Energy bounds for the spin-½ transverse-field Ising chain with silver-mean bonds

An infinite chain has spins Sₙ of length ½ (ħ = 1). A bond of type A adds −SˣₙSˣₙ₊₁ to H, and one of type B adds −0.5 SˣₙSˣₙ₊₁. Each site adds −0.5 Sᶻₙ. The letters are those of the infinite word that A → AAB, B → A generates. Bound the ground-state energy per site, e.

Bounds are rounded outwards (lower ones down, upper ones up). Gaps come from the printed bounds.

The word begins AABAABAAABAABAAABAABAABA. The letter counts transform by [[2, 1], [1, 0]], with leading eigenvalue 1 + √2, so A and B have frequencies √2/2 and (2 − √2)/2. Counting longer words in the substituted ones gives theirs likewise. Share each term equally among the windows of three spins that hold it. H is the sum of the windows' operators, so e is at least the mean of their lowest levels.

bonds | frequency | operator | lowest level
AA | −1 + √2 | −0.5 Sˣ₁Sˣ₂ − 0.5 Sˣ₂Sˣ₃ − (1/6) Sᶻ₁ − (1/6) Sᶻ₂ − (1/6) Sᶻ₃ | −0.3395
AB | (2 − √2)/2 | −0.5 Sˣ₁Sˣ₂ − 0.25 Sˣ₂Sˣ₃ − (1/6) Sᶻ₁ − (1/6) Sᶻ₂ − (1/6) Sᶻ₃ | −0.3051
BA | (2 − √2)/2 | −0.25 Sˣ₁Sˣ₂ − 0.5 Sˣ₂Sˣ₃ − (1/6) Sᶻ₁ − (1/6) Sᶻ₂ − (1/6) Sᶻ₃ | −0.3051

So e ≥ −0.3194.

On four spins equal shares give −0.3142. Shares may depend on the word, if they still add up along the chain. These optimized and rounded ones do better:

bonds | frequency | operator | lowest level
AAA | (−4 + 3√2)/2 | −0.28 Sˣ₁Sˣ₂ − 0.44 Sˣ₂Sˣ₃ − 0.28 Sˣ₃Sˣ₄ − 0.06 Sᶻ₁ − 0.18 Sᶻ₂ − 0.2 Sᶻ₃ − 0.06 Sᶻ₄ | −0.3275
AAB | (2 − √2)/2 | −0.28 Sˣ₁Sˣ₂ − 0.52 Sˣ₂Sˣ₃ − 0.14 Sˣ₃Sˣ₄ − 0.06 Sᶻ₁ − 0.22 Sᶻ₂ − 0.26 Sᶻ₃ | −0.3324
ABA | (2 − √2)/2 | −0.2 Sˣ₁Sˣ₂ − 0.22 Sˣ₂Sˣ₃ − 0.2 Sˣ₃Sˣ₄ − 0.02 Sᶻ₁ − 0.18 Sᶻ₂ − 0.18 Sᶻ₃ − 0.02 Sᶻ₄ | −0.2367
BAA | (2 − √2)/2 | −0.14 Sˣ₁Sˣ₂ − 0.52 Sˣ₂Sˣ₃ − 0.28 Sˣ₃Sˣ₄ − 0.26 Sᶻ₂ − 0.24 Sᶻ₃ − 0.06 Sᶻ₄ | −0.3396

So e ≥ −0.3059.

From above, cut the chain into blocks in symmetrized ground states, so that cut bonds average to zero. For example, open blocks have ground energies −0.559 for A, −0.515 for B, −1.190 for AAA, −1.141 for AAB and −1.137 for ABA. Optimized cuts give e ≤ −0.275 for blocks of up to 2 spins, −0.2941 for 4, −0.2952 for 6, −0.2972 for 8, −0.2978 for 10, −0.2983 for 12 and −0.2988 for 14. With up to six, the main blocks are AAA (48.5% of the spins), AABAA (30.2%) and AA (21.3%). After 8 substitutions A and B become blocks of 1393 and 577 spins that tile the chain with the frequencies of A and B. On them, matrix-product states of bond dimension 16 have energies of at most −418.49 and −173.35, so the mean energy over the mean length gives e ≤ −0.3004.

In the optimized lower bounds below, each window may pass to the next any operator on their common spins, which can beat the shares printed above. A gap is the distance to −0.3004, as a fraction of |e| ≈ 0.3004.

spins | words | equal shares | gap | optimized | gap | time
3 | 3 | −0.3194 | 6.3% | −0.313 | 4.2% | 0.1 s
4 | 4 | −0.3142 | 4.6% | −0.3057 | 1.8% | 0.1 s
5 | 5 | −0.312 | 3.9% | −0.3032 | 0.93% | 0.3 s
6 | 6 | −0.3093 | 3.0% | −0.3022 | 0.60% | 1 s

Hence −0.3022 ≤ e ≤ −0.3004. The lower bound comes from the optimized windows of six spins in this table, by a separate certificate that is not printed.